Delsarte–Yudin and Cohn–Woo three-point bounds for 36 particles on the sphere S³ with the Riesz repulsion 1/r⁵

N = 36 classical particles lie on the unit sphere in ℝ⁴, and r is the chord between two. The energy E sums 1/r⁵ over all 630 pairs, and E₀ is its minimum.

Bounds are rounded outwards (lower ones down, upper ones up). The percentages that pairs and triples leave or close come from the printed bounds, and shares of the slack are rounded so that they add up.

With t = x·y = 1 − r²/2, a pair has f(t) = 1/(2 − 2t)^(5/2). The zonal polynomials of S³ are P₁ = t, P₂ = (4t² − 1)/3, P₃ = 2t³ − t, P₄ = (16t⁴ − 12t² + 1)/5, P₅ = (16t⁵ − 16t³ + 3t)/3, P₆ = (64t⁶ − 80t⁴ + 24t² − 1)/7, P₇ = 16t⁷ − 24t⁵ + 10t³ − t, … By the addition theorem, each structure factor S_k = 1 + (1/18) Σ_pairs P_k(t) is a sum of squares. For h = Σ c_k P_k,
E = 648 c₀ − 18 h(1) + Σ_pairs (f − h) + 18 Σ_(k≥1) c_k S_k,
so E₀ ≥ 648 c₀ − 18 h(1) if h ≤ f and c₁, c₂, … ≥ 0.

Where should h touch f? The uniform moments are ⟨t^j⟩ = 0, 1/4, 0, 1/8, 0, 5/64, 0, … If S₁ to S_m vanished, a particle's 35 partners would have Σ t^j = 36⟨t^j⟩ − 1 = −1, 8, −1, 7/2, −1, 29/16, −1, … up to j = m. Rule m, the Gauss or Radau quadrature for these sums, puts w partners at each root t of a polynomial. As f's derivatives are nonnegative, its Hermite interpolant there is an h ≤ f. Each has c_k ≥ 0, and proves E₀ ≥ 18 Σ w f. The last column is the rule's own 1 + Σ w P_(m+1)(t), which no real configuration can make negative. All entries are calculated from the unrounded t and w.
m | polynomial | t (w) | f(t) | lower bound | S_(m+1)
1 | 35t + 1 | −1/35 (35) | 0.1648 | 103 | −11
2 | (t + 1)(34t − 7) | −1 (6.8), 7/34 (28.2) | 0.03125, 0.3146 | 163 | −11
3 | 31t² + 3t − 7 | −0.526 (16.77), 0.429 (18.23) | 0.06145, 0.7183 | 254 | −5.1
4 | (t + 1)(42t² − 8t − 7) | −1 (2.3), −0.324 (18.51), 0.514 (14.19) | 0.03125, 0.08765, 1.076 | 305.3 | −4.6
5 | 22t³ + 6t² − 9t − 1 | −0.742 (7.56), −0.107 (16.4), 0.575 (11.04) | 0.04416, 0.1373, 1.505 | 345.6 | −1.4
6 | (t + 1)(64t³ + 6t² − 24t − 1) | −1 (0.77), −0.641 (8.85), −0.041 (15.08), 0.589 (10.31) | 0.03125, 0.05126, 0.1597, 1.628 | 353.8 | 1.4
At m = 7, 24t⁴ + 40t³ − 3t² − 15t − 1 has a root outside (−1, 1). Rule 6 has S₈ = 5.8, S₉ = −1.1, S₁₀ = −0.60, S₁₁ = 0.66, S₁₂ = 1.6. Imposing S_k ≥ 0 up to k = 22 gives 355.87.

For an explicit h of degree 6, round the nodes to −1, −0.6, −0.6, 0, 0, 0.6, 0.6 (doubled where h is tangent). Calculated unrounded and shown to 4 decimals, f's divided differences are
order 0: 0.0313, 0.0546, 0.0546, 0.1768, 0.1768, 1.7469, 1.7469
order 1: 0.0584, 0.0853, 0.2036, 0.4419, 2.6169, 10.9183
order 2: 0.0674, 0.1972, 0.3972, 3.625, 13.8356
order 3: 0.1299, 0.3332, 2.6898, 17.0178
order 4: 0.2033, 1.9638, 11.94
order 5: 1.1003, 8.3134
order 6: 4.5082
h = 0.0313 + 0.0584(t + 1) + 0.0674(t + 1)(t + 0.6) + 0.1299(t + 1)(t + 0.6)² + 0.2033(t + 1)(t + 0.6)²t + 1.1003(t + 1)(t + 0.6)²t² + 4.5082(t + 1)(t + 0.6)²t²(t − 0.6)
= 0.1768 + 0.4419t + 0.0926t² − 0.303t³ + 3.706t⁴ + 8.3134t⁵ + 4.5082t⁶
= 1.0154 + 2.8884 P₁ + 4.056 P₂ + 4.0052 P₃ + 2.9191 P₄ + 1.5588 P₅ + 0.4931 P₆.
Here f − h = (t + 1)(t + 0.6)²t²(t − 0.6)² f⁽⁷⁾(ξ)/5040 ≥ 0, h(1) = 16.936 and E₀ ≥ 353.

Could real particles follow rule 6? Call its shells A, B, C, D. The polynomials ℓ_a = Σ ℓ_ak P_k that are 1 on shell a and 0 on the others are −0.0143 − 0.2286 P₁ − 0.1286 P₂ − 0.9143 P₃, 0.3357 − 0.2701 P₁ + 1.2834 P₂ + 1.8892 P₃, 0.3152 − 0.4839 P₁ − 2.1804 P₂ − 1.3813 P₃, 0.3634 + 0.9826 P₁ + 1.0256 P₂ + 0.4064 P₃. Sums of their products would be uniform averages, so a pair in shell c, at t, would carry 36 Σ ℓ_ak ℓ_bk P_k(t)/n_k − ℓ_a(1)δ_bc − ℓ_b(1)δ_ac triangles with the other sides a and b, where n_k = 1, 4, 9, 16 counts harmonics. The table uses the unrounded t and ℓ, and takes each triangle on one of its sides.
ab on c | Gram determinant | count
AA on A | −4 | 0.294
AB on A | −2.692 | −0.74
AC on A | −1.085 | 0.853
AD on A | −0.169 | −0.635
BB on A | −1.643 | 1.958
BC on A | −0.466 | −2.689
BD on A | −0.003 | 10.318
CC on A | −0.007 | 16.192
CD on A | −0.299 | 0.721
DD on A | −1.385 | −0.099
BB on B | −0.758 | −0.51
BC on B | 0.143 | 3.715
BD on B | 0.316 | 4.47
CC on B | 0.584 | 6.792
CD on B | 0.272 | 4.805
DD on B | −0.547 | 0.13
CC on C | 0.995 | 4.832
CD on C | 0.652 | 4.432
DD on C | 0.277 | 3.018
DD on D | 0.369 | 4.786
The count is negative for AB on A, AD on A, BC on A, DD on A and BB on B. The count is positive, although a negative determinant forbids the triangle, for AA on A, AC on A, BB on A, BD on A, CC on A, CD on A and DD on B.

For three distinct particles x, y, z let u = x·y, v = x·z, p = y·z − uv and q = (1 − u²)(1 − v²). The zonal polynomials of the azimuths about x become Q₀ = 1, Q₁ = p, Q₂ = (3p² − q)/2, Q₃ = (5p³ − 3pq)/2, Q₄ = (35p⁴ − 30p²q + 3q²)/8, Q₅ = (63p⁵ − 70p³q + 15pq²)/8, … Averaged over triples, M_k[i, j] = 34⟨u^i v^j Q_k⟩ + ⟨u^(i+j) (1 − u²)^k⟩ is positive semidefinite, by the same addition theorem, and the Gram determinant requires q ≥ p². A semidefinite program adds this up to total degree D, and interval arithmetic verifies its bound.
D | moments | nearest shells t (w) with w > 0.06, uncertified | lower bound | seconds
12 | 101 | …, −0.41 (0.5), −0.26 (5.1), 0.02 (11.4), 0.58 (0.4), 0.59 (9.7) | 355.88 | 2.4
14 | 146 | …, −0.29 (4.3), −0.01 (10.8), 0.14 (1.7), 0.56 (1.8), 0.6 (8.2) | 357.04 | 3.8
16 | 203 | …, −0.21 (5.8), 0.04 (9.7), 0.33 (0.5), 0.59 (9.4), 0.66 (0.2) | 358.48 | 13

The best of 1000 numerical descents has, numerically, 9 kinds of site, with t from −0.99 to 0.667. Its verified energy gives 358.48 ≤ E₀ ≤ 365.61. Pairs alone leave 2.7% of the upper bound. Triples close 0.1% of that at D = 12, 12.0% at D = 14 and 26.8% at D = 16, leaving 2.0%.

At D = 16 the gain over pairs (uncertified) falls to 89% without M₀, 26% without M₁, 56% without M₂, 42% without M₃, 90% without M₄ and 86% without M₅. It stays above 95% without q ≥ p². These tests don't cover the other constraints. S₁ to S₁₀ are 0, 0.0016, 0, 0.0028, 0, 0.045, 2.2, 3.5, 0.56, 0 in the relaxed optimum (where 0 means under 10⁻⁴) and 3.4×10⁻⁷, 0.0026, 0.0026, 0.010, 0.026, 0.10, 2.5, 2.7, 0.61, 0.36 in the trial. On the trial, the certificate's slack comes from penalized triangles (52%), M₂ (9%), M₄ (7%), M₁ (7%), M₀ (6%) and smaller terms (19%). No pair's slack can exceed the gap, so interval bounds on it show that a ground state has every r ≥ 0.5.